Consistent marginals for the spin-(½, 3/2) Heisenberg two-leg ladder with a field along z

Each cell n ∈ ℤ has spins aₙ and bₙ of lengths ½ and 3/2 (ħ = 1), and

H = Σₙ [aₙ·aₙ₊₁ + bₙ·bₙ₊₁ + 0.25 aₙ·bₙ − 0.25 (aᶻₙ + bᶻₙ)].

Bound the ground-state energy per cell, e, by requiring a cluster's density matrix to look translation invariant.

Gaps and percentages come from the printed, rounded numbers, unless stated otherwise.

On the consecutive sites b₁, a₂, b₂, a₃, b₃, a₄ (written b₁…a₄), sharing each term equally among its copies gives

K = (1/2) (a₂·a₃ + a₃·a₄ + b₁·b₂ + b₂·b₃) + (1/8) (a₂·b₂ + a₃·b₃) − (1/12) (aᶻ₂ + aᶻ₃ + aᶻ₄ + bᶻ₁ + bᶻ₂ + bᶻ₃),

whose translates add up to H. The lowest sectors of K begin at −3.602 for total Sᶻ = 0 (92 states), −3.686 for 1 (84) and −3.769 for 2 (63). So e ≥ −3.769 (bounds are verified and rounded outwards). Averaged over translations, the true state has the same reduced density matrix (marginal) on b₁…a₃ and b₂…a₄, and minimizing ⟨K⟩ under that condition raises the bound to −3.571. To see what matters, each row below requires one more operator to have the same mean on all its copies in the cluster. Each was picked for its gain and simplicity, from up to 13 tried at that step. Any last rows that gained almost nothing are left out.

operator | copies' means in the previous optimal density matrix | e ≥ | part of the full gain so far | lost if only this row is dropped (from unrounded values)
bᶻₙ | 1.22, −0.94, 1.21 | −3.623 | 74% | 43%
aᶻₙ | 0.17, −0.08, 0.21 | −3.612 | 79% | 10%
{aₙ₊₁·bₙ, bₙ·bₙ₊₁} (anticommutator) | −3.25, −2.42 | −3.596 | 87% | 9%
aₙ·bₙ | −0.51, −0.64 | −3.589 | 91% | 3%
{bₙ·bₙ₊₁, bₙ₊₁·aₙ₊₂} (anticommutator) | −2.40, −3.14 | −3.583 | 94% | 3%
bˣₙaˣₙ₊₁ + bʸₙaʸₙ₊₁ | 0.50, 0.38, 0.49 | −3.582 | 94% | 0.7%

The multipliers of these conditions add terms that cancel between translates. Rounded, they give the certificate

K′ = 0.5 a₂·a₃ + 0.5 a₃·a₄ + 0.5 b₁·b₂ + 0.5 b₂·b₃ + 0.22 a₂·b₂ + 0.03 a₃·b₃ − 0.06 aᶻ₂ − 0.15 aᶻ₃ − 0.04 aᶻ₄ − 0.04 bᶻ₁ − 0.14 bᶻ₂ − 0.07 bᶻ₃ − 0.03 {a₂·b₁, b₁·b₂} + 0.03 {a₃·b₂, b₂·b₃} + 0.01 {b₁·b₂, b₂·a₃} − 0.01 {b₂·b₃, b₃·a₄} + 0.03 (bˣ₁aˣ₂ + bʸ₁aʸ₂) − 0.01 (bˣ₂aˣ₃ + bʸ₂aʸ₃) − 0.02 (bˣ₃aˣ₄ + bʸ₃aʸ₄).

The lowest sectors of K′ begin at −3.5868 for total Sᶻ = −1, −3.5870 for 0 and −3.5867 for 1. So e ≥ −3.587. The last row's −3.582 uses the multipliers before rounding, and the full −3.571 uses all the conditions, in separate certificates.

Matrix-product states of bond dimension χ give e ≤ −3.153 (χ = 2), −3.285 (χ = 4), −3.358 (χ = 8), −3.373 (χ = 16) and −3.378 (χ = 32). The best product state found has −2.701, so the correlation energy is about 0.677. The table's three lower bounds impose no condition, equal means for the terms of H, and equal marginals. The gap from the third to −3.378 is given relative to the correlation energy.

best cluster tried of each length | states | no condition | terms of H | marginals | gap | time
a₁…b₂ | 64 | −4.531 | −4.531 | −4.531 | 170% | 0.07 s
b₁…b₃ | 256 | −3.917 | −3.796 | −3.791 | 61% | 0.2 s
b₁…a₄ | 512 | −3.769 | −3.612 | −3.571 | 29% | 0.5 s
a₁…a₄ | 1024 | −3.742 | −3.582 | −3.564 | 27% | 3 s

Hence −3.564 ≤ e ≤ −3.378. The lower bound comes from the marginals on a₁…a₄, by a separate certificate that is not printed. On a₁…a₄, operators outside H close 9% of the gap left at −3.582.

uncertified mean | optimum on 6 spins | on 7 | trial state
aₙ·aₙ₊₁ | −0.470 | −0.472 | −0.415
bₙ·bₙ₊₁ | −2.968 | −2.971 | −2.799
aₙ·bₙ | −0.490 | −0.480 | −0.602
aᶻₙ | 0.019 | 0.001 | 0.025
bᶻₙ | 0.020 | 0.002 | 0.031
{aₙ₊₁·bₙ, bₙ·bₙ₊₁} | −2.402 | −2.402 | −2.879
{bₙ·bₙ₊₁, bₙ₊₁·aₙ₊₂} | −2.337 | −2.369 | −2.785
bˣₙaˣₙ₊₁ + bʸₙaʸₙ₊₁ | 0.298 | 0.289 | 0.424

The optimum has entropy 2.81 bits on b₁…a₄ but 3.32 on b₁…a₃, a drop that no translation-invariant state can have. On a₁…a₄ the drop is 1.1 bits.

With coefficient g on O = aᶻₙ + bᶻₙ, equal marginals within b₁…a₄ and freshly optimized trial states with χ ≤ 16 give:

g | e ≥ | e ≤ | product state | gap | ⟨O⟩ at the optimum | in the trial state
−0.125 | −3.567 | −3.368 | −2.691 | 29% | 0.019 | 0.029
−0.25 | −3.571 | −3.373 | −2.701 | 29% | 0.039 | 0.061
−0.375 | −3.578 | −3.383 | −2.718 | 29% | 0.065 | 0.095
−0.5 | −3.588 | −3.397 | −2.741 | 29% | 0.100 | 0.132
−0.75 | −3.624 | −3.440 | −2.809 | 29% | 0.191 | 0.210